Bounds on the spin states of two spin-3/2 ions bridged by a radical ligand

The cluster has seven orbitals and seven electrons, with model parameters in eV:
- ions A and B: orbitals d₁, d₂ and d₃ at ε = −10.3; U = 5, J = 0.8
- ligand L: orbital π at ε = −0.5; U = 3
Each atom has Σ εᵢnᵢ + U Σ nᵢ↑nᵢ↓, plus Kanamori's (U − 5J/2)nᵢnⱼ − 2J Sᵢ·Sⱼ + J(c†ᵢ↑c†ᵢ↓cⱼ↓cⱼ↑ + h.c.) for each pair of its orbitals. The hopping −t Σσ (c†ᵢσ cⱼσ + h.c.) has t = 0.2 for A(d₁)–L(π) and B(d₁)–L(π).

E(S) is this finite model's lowest energy with total spin S, measured from −46.7 eV, the rounded minimum without hopping. Which spin is lowest, and how much of the Hilbert space does a proof need?

Bounds are rounded outwards (lower ones down, upper ones up, after a tiny safety margin that can shift even round values). Unless stated otherwise, differences and percentages come from the printed numbers, and those marked ≤ are rounded up.

Write n(s) for an atom with n electrons and spin s. The atomic multiplets used below are
- A and B: 2(1) at −18; 2(0) at −16.4; 3(3/2) at −23.1; 3(1/2) at −20.7; 4(1) at −21.6; 4(0) at −20
- L: 0(0) at 0; 1(1/2) at −0.5; 2(0) at 2

Sort the states of spin S into classes by the multiplet on each atom, merging classes that differ by a symmetry of the bond pattern. If a state's parts have lengths xₖ, then ⟨H⟩ ≥ Σ fₖxₖ² − 2Σ τₖₗxₖxₗ, where fₖ is class k's atomic energy and τₖₗ, for l < k, is the norm of the hopping between two classes. So this comparison matrix's lowest eigenvalue bounds E(S) from below. H also conserves the parity of the electron count in each of {A(d₁), L(π), B(d₁)}, A(d₂), A(d₃), B(d₂) and B(d₃), so each parity sector can have its own matrix, and E(S) is at least the least of their bounds. Numerically a lowest state lies in (odd, odd, odd, odd, odd) for S = 1/2 and 5/2. There the matrix has 13 classes for S = 1/2 and five classes for S = 5/2.

class | A L B | f | τ to earlier rows, S = 1/2 | τ to earlier rows, S = 5/2 | x² at the bound, S = 5/2 | true weight
1 | 3(3/2) 1(1/2) 3(3/2) | 0 | – | – | 0.976 | 0.976
2 | 4(1) 0(0) 3(3/2) | 2 | 0.258 to 1 | 0.306 to 1 | 0.022 | 0.022
3 | 3(3/2) 1(1/2) 3(1/2) | 2.4 | 0.163 to 2 | 0.163 to 2 | 0.0002 | 0.0002
4 | 4(1) 0(0) 3(1/2) | 4.4 | 0.231 to 3 | no such state | – | –
5 | 3(1/2) 1(1/2) 3(1/2) | 4.8 | 0.200 to 4 | no such state | – | –
6 | 4(0) 0(0) 3(1/2) | 6 | 0.346 to 5 | no such state | – | –
7 | 4(1) 1(1/2) 2(1) | 6.6 | 0.200 to 2, 0.200 to 4 | 0.200 to 2 | 0.00003 | 0.00003
8 | 3(3/2) 2(0) 2(1) | 7.6 | 0.258 to 1, 0.163 to 3, 0.200 to 7 | 0.306 to 1, 0.163 to 3, 0.200 to 7 | 0.002 | 0.002
9 | 4(0) 1(1/2) 2(1) | 8.2 | 0.200 to 6 | no such state | – | –
10 | 4(1) 1(1/2) 2(0) | 8.2 | 0.200 to 4 | no such state | – | –
11 | 4(0) 1(1/2) 2(0) | 9.8 | 0.200 to 6 | no such state | – | –
12 | 3(1/2) 2(0) 2(1) | 10 | 0.231 to 3, 0.200 to 5, 0.200 to 7, 0.200 to 9 | no such state | – | –
13 | 3(1/2) 2(0) 2(0) | 11.6 | 0.346 to 5, 0.200 to 10, 0.200 to 11 | no such state | – | –

With their entries unrounded, the matrices' lowest eigenvalues are at least −0.04182 and −0.05814. Next, keep all states below a cut in f. Alone they give an upper bound. Keeping their coupling to the rest, whose own block is replaced by floors from its comparison matrix, gives a lower bound. For S = 5/2 the cuts keep 2, 18, 24 and 48 of 48 states. The last row is a verified diagonalization, and the others took 3.2 s in all.

method | E(1/2) | E(3/2) | E(5/2) | E(7/2)
classes by charge alone | ≥ −0.0741 | ≥ −0.0741 | ≥ −0.0738 | ≥ −0.0001
classes by multiplet | ≥ −0.0420 | ≥ −0.0502 | ≥ −0.0584 | ≥ −0.0001
classes by multiplet and parity | ≥ −0.0419 | ≥ −0.0501 | ≥ −0.0582 | ≥ −0.0001
cut at 1 eV | [−0.0419, 0.0001] | [−0.0501, 0.0001] | [−0.0582, 0.0001] | [−0.0001, 0.0001]
cut at 3 eV | [−0.0419, −0.0329] | [−0.0501, −0.0394] | [−0.0582, −0.0458] | [−0.0001, 0.0001]
cut at 6 eV | [−0.0419, −0.0329] | [−0.0501, −0.0394] | [−0.0582, −0.0458] | [−0.0001, 0.0001]
cut at 10 eV | [−0.0418, −0.0417] | [−0.0500, −0.0499] | [−0.0582, −0.0581] | [−0.0001, 0.0001]
all states | [−0.04179, −0.04178] | [−0.04999, −0.04998] | [−0.05814, −0.05813] | [−0.00001, 0.00001]

For S = 5/2 the multiplet bound in the sector shown is tight to 10⁻⁶ eV before rounding. The ground state is a sextet, and the quartet is 8.14 to 8.16 meV higher. Given its upper bound, the rows down to classes by multiplet already exclude the other spins shown.

With every hopping scaled, the bound by multiplet and parity and a numerical eigenvector give these brackets.

factor | E(1/2) | E(3/2) | E(5/2) | E(7/2) | width/|E(5/2)|
0.25 | [−0.00264, −0.00263] | [−0.00316, −0.00315] | [−0.00369, −0.00368] | [−0.00001, 0.00001] | –
0.5 | [−0.01051, −0.01050] | [−0.01260, −0.01259] | [−0.01469, −0.01468] | [−0.00001, 0.00001] | ≤0.07%
1.5 | [−0.09333, −0.09314] | [−0.11121, −0.11102] | [−0.12869, −0.12868] | [−0.00001, 0.00001] | ≤0.01%
2 | [−0.16412, −0.16353] | [−0.19471, −0.19403] | [−0.22388, −0.22387] | [−0.00001, 0.00001] | ≤0.01%